10 + 5 unequal charges on the sphere S² with the logarithmic repulsion −ln r

15 classical particles lie on the unit sphere in ℝ³: 10 of kind A with charge q = 1 and 5 of kind B with charge q = 3. A pair at chord distance r has the energy qq′ times −ln r. Enclose the lowest total energy E₀.

Bounds are rounded outwards (lower ones down, upper ones up). Unless stated otherwise, gaps come from the printed bounds, and shares of the gap are rounded so that they add up.

With t = x·y = 1 − r²/2, two unit charges have f(t) = −½ ln(2 − 2t). The zonal polynomials of S² are P₁ = t, P₂ = (3t² − 1)/2, P₃ = (5t³ − 3t)/2, P₄ = (35t⁴ − 30t² + 3)/8, … By the addition theorem, Σ_ij z_i z_j P_k(t_ij) ≥ 0 for any weights z.

First take z = q. Then any h = Σ c_k P_k ≤ f with c₁, c₂, … ≥ 0 gives E₀ ≥ [625c₀ − 55h(1)]/2, as Σq = 25 and Σq² = 55. That is the Delsarte–Yudin problem for M = 125/11 ≈ 11.364 equal particles. If their low multipoles vanished, a particle's partners would have Σ t^j = M⟨t^j⟩ − 1, with the uniform average ⟨t^j⟩, that is −1, 2.7879, −1, 1.2727, −1, … The best h of degree m touches f at the nodes t of their Gauss or Radau rule, with weights w, and proves 27.5 Σ w f. The table uses the unrounded t and w.
m | t (w) | f(t) | lower bound
1 | −0.096 (10.36) | −0.3926 | −111.9
2 | −1 (2.5), 0.191 (7.86) | −0.6931, −0.2406 | −99.71
3 | −0.647 (4.78), 0.375 (5.58) | −0.5960, −0.1113 | −95.49
4 | −1 (0.89), −0.472 (4.61), 0.424 (4.86) | −0.6931, −0.5397, −0.07065 | −94.84

A single h touches f at the same t for all pairs, whatever their charges. Instead give pairs of the kinds a and b their own h_ab = c_ab + Σ G_k[a, b] P_k ≤ f. If the matrices G_k are positive semidefinite, each multipole term T_k = ½ Σ_ij q_i q_j G_k[a_i, a_j] P_k(t_ij) is nonnegative, and E is a constant plus Σ_pairs qq′(f − h_ab) + Σ T_k. A certificate of degree 4, checked in interval arithmetic, is
h_AA = −0.23025 + 0.6655 P₁ + 0.2898 P₂ + 0.1406 P₃ + 0.0534 P₄
h_AB = −0.24005 + 0.6226 P₁ + 0.2341 P₂ + 0.0846 P₃ + 0.02 P₄
h_BB = −0.25563 + 0.5825 P₁ + 0.1892 P₂ + 0.0518 P₃ + 0.0075 P₄
The G_k pass an exact positivity test, with determinants 2.3×10⁻⁵, 2.7×10⁻⁵, 0.00013, 5.0×10⁻⁷. The constant is qq′c_ab for each pair, less ½q² Σ_k G_k[a, a] for each particle:
E₀ ≥ 45 × (−0.23025) + 150 × (−0.24005) + 90 × (−0.25563) − 5 × 1.1493 − 22.5 × 0.831 = −93.81945.

Semidefinite programs give the best certificates. The middle columns are the dual optimum's nearest shell with at least 0.05 partners, as t (partners), and are uncertified.
degree | A around A | A around B | B around B | lower bound | seconds
1 | 0.01 (9) | −0.08 (10) | −0.178 (4) | −111.7 | 0.08
2 | 0.344 (7.56) | 0.212 (6.98) | 0.06 (3.35) | −99.28 | 0.1
4 | 0.675 (3.96) | 0.434 (4.49) | 0.185 (2.59) | −93.792 | 0.2
5 | 0.715 (3.21) | 0.451 (4.49) | 0.172 (2.58) | −93.523 | 0.3
6 | 0.725 (2.55) | 0.477 (4.74) | 0.188 (2.04) | −93.373 | 0.3
10 | 0.724 (2.57) | 0.493 (4.3) | 0.218 (1.93) | −93.2928 | 0.5
18 | 0.724 (2.46) | 0.493 (4.47) | 0.219 (1.81) | −93.2924 | 0.95

The best of 800 numerical descents (point group Cs) has its nearest pairs in these ranges (up to four in a row).
pairs | t (partners) | energy of all such pairs
A around A | 0.75 to 0.71 (2.6), 0.24 to 0.19 (1.2), 0.11 to 0.1 (0.8), 0.03 to −0.03 (0.4) | −10.31606
A around B | 0.54 to 0.43 (4.2), −0.09 to −0.1 (1), −0.19 to −0.26 (1.6), −0.68 to −0.8 (2.6) | −47.40743
B around B | 0.26 to 0.22 (1.6), 0.14 (0.4), −0.42 (0.8), −0.49 (0.4) | −35.54026
So −93.2924 ≤ E₀ ≤ −93.2637. Relative to the correlation energy (the 38.22 saved over random positions), the gap is 4.1% with a single h of degree 4, and with matrices 48% at degree 1, 16% at 2, 1.4% at 4, 0.68% at 5, 0.29% at 6, 0.076% at 10 and 0.075% at 18.

From unrounded values, the last gap comes from f − h on AB pairs (18%), T₃ (14%), T₅ (12%), T₈ (11%) and other terms, each no larger (45% in all). In the degree-18 certificate, the top eigenvectors of G₁, G₂, …, times the charges, weight a B 2.75, 2.27, 1.6, 0.8, −0.08, −0.95 times as much as an A, against the charge ratio 3.